A particle in a floor plan of eight rectangles

A B C · ·
D E F G H

The columns are 3, 1, 1, 3 and 1 wide, and the rows, from the top, 1 and 3 high. Bound the lowest eigenvalue λ of the continuum −∇² in the lettered region, with ψ = 0 on its walls. How much does λ rise when one rectangle is removed?

Bounds, including those on each rise, are rounded outwards (lower ones down, upper ones up). Gaps and rises come from the printed bounds.

Enlarging the region lowers λ, so the enclosing 9×4 box gives λ ≥ π²(1/81 + 1/16) ≥ 0.7386. Rounding it into a disc of the same area 32 also lowers it (Faber–Krahn), so λ ≥ 2.4048²π/32 ≥ 0.5677. Along a wall-to-wall chord of length ℓ, the kinetic energy is at least π²/ℓ² per unit probability. Summed over the axis-parallel chords through a point, 1/ℓ² is 1/81 + 1/16 = 97/1296 in D, E and F; 1/25 + 1/16 = 41/400 in A, B and C; 1/81 + 1/9 = 10/81 in G and H. So λ ≥ 97π²/1296 ≥ 0.7386.

The inscribed 5×4 rectangle ABCDEF gives λ ≤ 41π²/400 ≤ 1.012. A better trial state mixes the normalized ground states of two rectangles, each extended by zero: u₁ on ABCDEF (5×4, level 1.012) and u₂ on DEFGH (9×3, level 1.219). Where they overlap, (∫uᵢuⱼ, ∫∇uᵢ·∇uⱼ) is (0.602, 0.445) for u₁u₂. These are rounded to the safe side, and ψ = 2u₁ + u₂ has ∫ψ² ≥ 7.408 and ∫|∇ψ|² ≤ 7.047, so λ ≤ 0.9513.

Hersch's method gives each shared edge its own number p, and adds p∫ψ² over that edge to the energy on one side and −p∫ψ² on the other, which changes nothing in total. Each rectangle then separates into intervals with these Robin coefficients at their ends (∞ at walls), and λ is at least the lowest rectangle's level. The table gives each interval's two coefficients and its ground state, with rounded constants and coordinates measured within the rectangle, and adds up the exact levels, each rounded down.

rectangle | x ends: ground state | y ends: ground state | level ≥
A | (∞, −0.03): sin(0.504x) | (−0.78, ∞): sin(0.795(1−y)) | 0.253 + 0.631 = 0.884
B | (0.03, 0.33): cos(0.574x − 0.052) | (−0.81, ∞): sin(0.741(1−y)) | 0.329 + 0.548 = 0.877
C | (−0.33, ∞): sin(1.33(1−x)) | (−1.28, ∞): sinh(0.943(1−y)) | 1.761 − 0.889 = 0.872
D | (∞, −0.03): sin(0.504x) | (∞, 0.78): sin(0.784y) | 0.253 + 0.615 = 0.868
E | (0.03, 0.23): cos(0.495x − 0.060) | (∞, 0.81): sin(0.790y) | 0.245 + 0.623 = 0.868
F | (−0.23, 0.5): cos(0.377x + 0.55) | (∞, 1.28): sin(0.852y) | 0.142 + 0.725 = 0.867
G | (−0.5, 1.07): sinh(0.479(3−x) + 0.48) | (∞, ∞): sin(πy/3) | −0.230 + 1.096 = 0.866
H | (−1.07, ∞): sinh(0.461(1−x)) | (∞, ∞): sin(πy/3) | −0.213 + 1.096 = 0.883

Hence λ ≥ 0.866, set by G. Subdividing tightens this. Each row below uses the optimal p on its grid for the lower bound, and Rayleigh–Ritz with piecewise biquadratic functions for the upper one. Graded parts grow as 1:3:5:… from both ends.

parts per side | numbers p | functions | lower | upper | gap/upper | time
1 | 9 | 19 | 0.869 | 0.901 | 3.6% | 10 ms
2 equal | 50 | 101 | 0.875 | 0.892 | 1.9% | 20 ms
4 equal | 228 | 457 | 0.8816 | 0.8890 | 0.83% | 40 ms
8 equal | 968 | 1937 | 0.8849 | 0.8883 | 0.38% | 0.1 s
8 graded | 968 | 1937 | 0.8863 | 0.8880 | 0.19% | 0.1 s
16 graded | 3984 | 7969 | 0.88736 | 0.88783 | 0.053% | 0.5 s

The certificate's 0.866 closes 85% of the gap between the chords' 0.7386 and the upper bound 0.88783.

Removing a rectangle can only raise λ. The same method encloses the new level, here for six of the rectangles, favouring the well-occupied ones, beside the (uncertified) probability that each held before. Rises are measured from [0.88736, 0.88783].

removed | probability | lower | upper | rise
B | 2.3% | 1.095 | 1.099 | 23% to 24%
D | 42% | 1.317 | 1.319 | 48% to 49%
E | 26% | 1.485 | 1.487 | 67% to 68%
F, which cuts off GH | 16% | 1.229 | 1.230 | 38% to 39%
G, which cuts off H | 8.8% | 1.011 | 1.012 | 13% to 15%
H | <0.1% | 0.8906 | 0.8915 | 0.31% to 0.47%